Casimir bounds for Fe₈ as a ring of 8 with second-neighbour bonds

All 8 sites are Fe³⁺ (s = 5/2). H = Σ J Sᵢ·Sⱼ over 16 bonds (model values, cm⁻¹):
J = 20 on 1–3, 1–7, 2–4, 2–8, 3–5, 4–6, 5–7, 6–8
J = 10 on 1–2, 1–8, 2–3, 3–4, 4–5, 5–6, 6–7, 7–8
Bound E₀, the lowest of its 1,679,616 energies, by splitting H into solvable pieces.

Bounds are rounded outwards (lower ones down, upper ones up). Gaps, the slack and its shares come from the printed numbers.

If H is a sum of pieces, E₀ is at least the sum of their lowest eigenvalues. S(A) sums the spins on the sites A, so S(A)² = Σ s(s+1) + 2Σ Sᵢ·Sⱼ. Two such spins of sizes a and b, coupled to c (written a ⊗ b → c), have S(A)·S(B) = [c(c+1) − a(a+1) − b(b+1)]/2. Images are under the 16 symmetries generated by (2 8)(3 7)(4 6) and (1 2 3 4 5 6 7 8).

Minimizing each bond, E₀ ≥ −8×10×(5/2)×(5/2 + 1) − 8×20×(5/2)×(5/2 + 1) = −2100. That would need S₁·S(2,3,7,8) = −4×8.75 = −35, below its minimum −27.5.

A star is a site with some of its neighbours. A linear program shares the couplings among stars:
  5 S₁·S(2,3,7) ≥ −5×(5/2)×(15/2 + 1) = −106.25 [16 images]
Pairs in several pieces get their full J: 2×5 = 10 on 1–2; 4×5 = 20 on 1–3 (and pairs equivalent by symmetry). So E₀ ≥ −16×106.25 = −1700. No weights do better: ⟨Sᵢ·Sⱼ⟩ = −6.25 on 1–2, 1–8, 2–3, 3–4, 4–5, 5–6, 6–7, 7–8; −7.5 on 1–3, 1–7, 2–4, 2–8, 3–5, 4–6, 5–7, 6–8 obeys all such inequalities at this energy. But it makes S(1,2,3)² = 26.25 + 2×(−2×6.25 − 7.5) = −13.75, below its minimum 0.75.

Adding triangles:
  7.5 S₁·S(3,7) ≥ −7.5×(5/2)×(5 + 1) = −112.5 [8 images]
  2.5 S(1,2,3)² ≥ 2.5×(1/2)×(3/2) = 1.875 [8 images]
Pairs in several pieces get their full J: 2×5 = 10 on 1–2; 2×7.5 + 5 = 20 on 1–3 (and pairs equivalent by symmetry). Subtract the squares' s(s+1) terms, 60×8.75 = 525. So E₀ ≥ −8×112.5 + 8×1.875 − 525 = −1410. Bicliques such as S(1,2)·S(3,8) gain nothing.

S(A)², S(B)² and S(A)·S(B) commute, so mixed pieces are solvable too, bonded or not:
  2.9 S₁·S(2,3,7,8) + 0.6 S(2,3,7,8)² is least at 5/2 ⊗ 6 → 7/2: 2.9×(−17.5) + 0.6×42 = −25.55 [8 images]
  −1.2 S₁·S(4,5,6) + 0.45 S(4,5,6)² is least at 5/2 ⊗ 5/2 → 5: −1.2×6.25 + 0.45×8.75 = −3.5625 [8 images]
  6.05 S₁·S(3,7) ≥ −6.05×(5/2)×(5 + 1) = −90.75 [8 images]
Pairs in several pieces get their full J: 2×2.9 + 2×1.2 + 2×0.9 = 10 on 1–2; 2×6.05 + 2×2.9 + 1.2 + 0.9 = 20 on 1–3; 2×1.2 − 2×1.2 = 0 on 1–4, 1–5 (and pairs equivalent by symmetry). Subtract the squares' s(s+1) terms, 30×8.75 = 262.5. So E₀ ≥ −8×25.55 − 8×3.5625 − 8×90.75 − 262.5 = −1221.4.

Any state's mean energy bounds E₀ from above. A collinear state with 2, 3, 6, 7 down frustrates 1–8, 2–3, 4–5, 6–7 and gives −8×125 − 4×62.5 + 4×62.5 = −1000. In a coupled state Sᵢ acts as gᵢS(A) (projection theorem), with g = 1 at first. Joining A to B adds the energy K times the product S(A)·S(B), where K = Σ J gᵢgⱼ over the bonds between them:
  Align S(1,5) to 5: g = 1/2.
  Align S(2,6) to 5: g = 1/2.
  Align S(3,7) to 5: g = 1/2.
  Align S(4,8) to 5: g = 1/2.
  S(2,6) with S(4,8), 5 ⊗ 5 → 0: product (0 − 30 − 30)/2 = −30, K = 4×20×(1/2)×(1/2) = 20, energy −600.
  S(1,5) with S(3,7), 5 ⊗ 5 → 0: product (0 − 30 − 30)/2 = −30, K = 4×20×(1/2)×(1/2) = 20, energy −600.
So E₀ ≤ −2×600 = −1200, with S = 0.

method | certified E₀ | relative gap to −1203.6
16 bonds | ≥ −2100.0 | 74%
+ 88 stars | ≥ −1700.0 | 41%
+ 8 triangles | ≥ −1410.0 | 17%
+ 10 bicliques | ≥ −1410.0 | 17%
24 pieces as above | ≥ −1221.4 | 1.5%
best mixed pieces found (<0.1 s) | ≥ −1220.9 | 1.4%
SDP, ⟨O†O⟩ ≥ 0 for O linear in the spins (4 moments, <0.1 s) | ≥ −1400.1 | 16%
SDP, O quadratic (42 moments, <0.1 s) | ≥ −1205.7 | 0.17%
collinear | ≤ −1000.0 | 17%
coupled | ≤ −1200.0 | 0.30%
matrix-product state (80 multiplets kept, S = 0, 1 s) | ≤ −1203.6 | 0

Uncertified ⟨Sᵢ·Sⱼ⟩, averaged over images, in the matrix-product state (coupled state in brackets): −0.10 (0.00) on 1–2, −7.47 (−7.50) on 1–3. The last split's slack, −1203.6 + 1221.4 = 17.8, divides among its pieces by how far their means in that state (from unrounded correlations) exceed their minima:
piece | mean | minimum | share with images
2.9 S₁·S(2,3,7,8) + 0.6 S(2,3,7,8)² | −24.45 | −25.55 | 49%
−1.2 S₁·S(4,5,6) + 0.45 S(4,5,6)² | −2.76 | −3.5625 | 36%
6.05 S₁·S(3,7) | −90.44 | −90.75 | 14%
Rounding makes the shares total 99%.